17 particles with the Coulomb repulsion 1/r in a periodic 3D cell

17 identical classical particles lie in a periodic cell of volume 17, which is the primitive cell of an fcc lattice. They and their images interact by v(r) = 1/r, in a uniform neutralizing background. Enclose e₀, the least value of the energy per particle e.

Bounds are rounded outwards (lower ones down, upper ones up). Gaps come from the printed bounds.

The edges are 2.886, 2.886, 2.886, and the wave exp(2πik·x) with indices (n₁ n₂ n₃) has k² = q/16.66, where q = 3n₁² + 3n₂² + 3n₃² − 2n₁n₂ − 2n₁n₃ − 2n₂n₃. Take Ewald's split v = s + w with s = erfc(√π r)/r, and let a hat denote the Fourier transform. Then e = b + ½ Σ s(r) + ½ Σ m ŵ(k). The first sum is over a particle's partners and images, averaged over particles, and the second over k ≠ 0, with m = |Σ exp(2πik·x)|²/289. The constant is b = [−ŝ(0) − w(0)]/2 = −1.5. Both sums are nonnegative, and a particle's own images give 9.71×10⁻¹³, so e₀ ≥ −1.5000.

A Bravais lattice fits if its reciprocal basis has integer indices with determinant ±17. The best found are:
basis | q | first three r (partners) | ½ Σ s | ½ Σ m ŵ | e, at most
(1 −1 −2) (2 −1 1) (1 3 1) | 20, 20, 19 | 1.004 (2), 1.1 (2), 1.113 (2) | 0.02893 | 0.03159 | −1.4394
(1 0 2) (3 2 1) (0 3 1) | 11, 20, 24 | 0.882 (2), 0.945 (2), 1.139 (2) | 0.05522 | 0.07215 | −1.3726
(1 0 2) (2 3 2) (2 −1 −1) | 11, 19, 24 | 0.849 (2), 0.975 (2), 1.164 (2) | 0.059285 | 0.074023 | −1.3666
(1 0 2) (2 −1 0) (3 3 1) | 11, 19, 27 | 0.814 (2), 1.033 (2), 1.139 (2) | 0.06552 | 0.07640 | −1.3580
None of 304 numerical descents beats the first.

Following Delsarte and Yudin, move a function g(x) = Σ g_k cos(2πk·x)/17 from the first sum to the second. Both stay nonnegative if g lies below s summed over images and g_k ≥ −ŵ(k), and the bound rises by [g₀ − g(0)]/2. Linear programs find g, and Taylor bounds on boxes prove the inequality. Gaps are relative to the 0.0606 between b and the upper bound. Unused waves have g_k = 0, so their ½ Σ m ŵ is dropped, which is listed for the best trial on the same scale. The relaxed (dual) optimum can give an unused wave an impossible m ≤ −0.002, and the first with k² < 5.5 is named.
q up to | waves | lower bound | gap | dropped | violated | seconds
4 | 14 | −1.4873 | 79% | 52% | m(2 1 1) = −0.23 | 0.1
12 | 58 | −1.4758 | 60% | 52% | m(2 2 0) = −0.23 | 0.2
20 | 112 | −1.4574 | 30% | 6.4% | m(4 2 2) = −0.0087 | 0.3
40 | 282 | −1.4456 | 10% | 0.10% | m(4 4 3) = −0.047 | 0.6
59 | 530 | −1.4446 | 8.6% | under 0.1% | m(5 5 5) = −0.093 | 1.4
80 | 748 | −1.4446 | 8.6% | under 0.1% | m(6 5 4) = −0.021 | 1.8
So −1.4446 ≤ e₀ ≤ −1.4394.

Some waves of the best certificate, with m averaged over those related by symmetry (uncertified; 0 means zero within the solvers' tolerance):
indices | number | q | k | ŵ | ŵ + g_k | m, relaxed | m, trial
(1 1 1) | 8 | 3 | 0.424 | 1.00 | 1.03 | 0 | 0
(1 1 0) | 6 | 4 | 0.490 | 0.624 | 0.636 | 0 | 0
(2 1 1) | 12 | 8 | 0.693 | 0.147 | 0.137 | 0 | 0
(2 2 1) | 24 | 11 | 0.813 | 0.0606 | 0.0465 | 0 | 0
(2 2 2) | 8 | 12 | 0.849 | 0.0460 | 0.0299 | 0 | 0
(2 2 0) | 6 | 16 | 0.980 | 0.0162 | 0.0033 | 0 | 0
(3 2 2) | 24 | 19 | 1.068 | 0.00776 | 0 | 0.059 | 0.17
(3 2 1) | 24 | 20 | 1.096 | 0.00610 | 0 | 0.23 | 0.17
(3 3 2) | 24 | 24 | 1.200 | 0.00239 | 0 | 0.20 | 0.083
(3 3 1) | 24 | 27 | 1.273 | 0.00121 | 0 | 0.047 | 0.083
(3 3 3) | 8 | 27 | 1.273 | 0.00121 | 8.9×10⁻⁶ | 0 | 0
(5 3 3) | 24 | 51 | 1.750 | 6.92×10⁻⁶ | 0.00069 | 0 | 0.083
Over all waves, and from unrounded values, the trial's ½ Σ (ŵ + g_k) m is 35% of the gap, with 14% from (5 3 3), and its pairs' s − g is the rest.

The infinite bcc crystal has e = −1.4442. That lies within the enclosure, so no frustration is proved.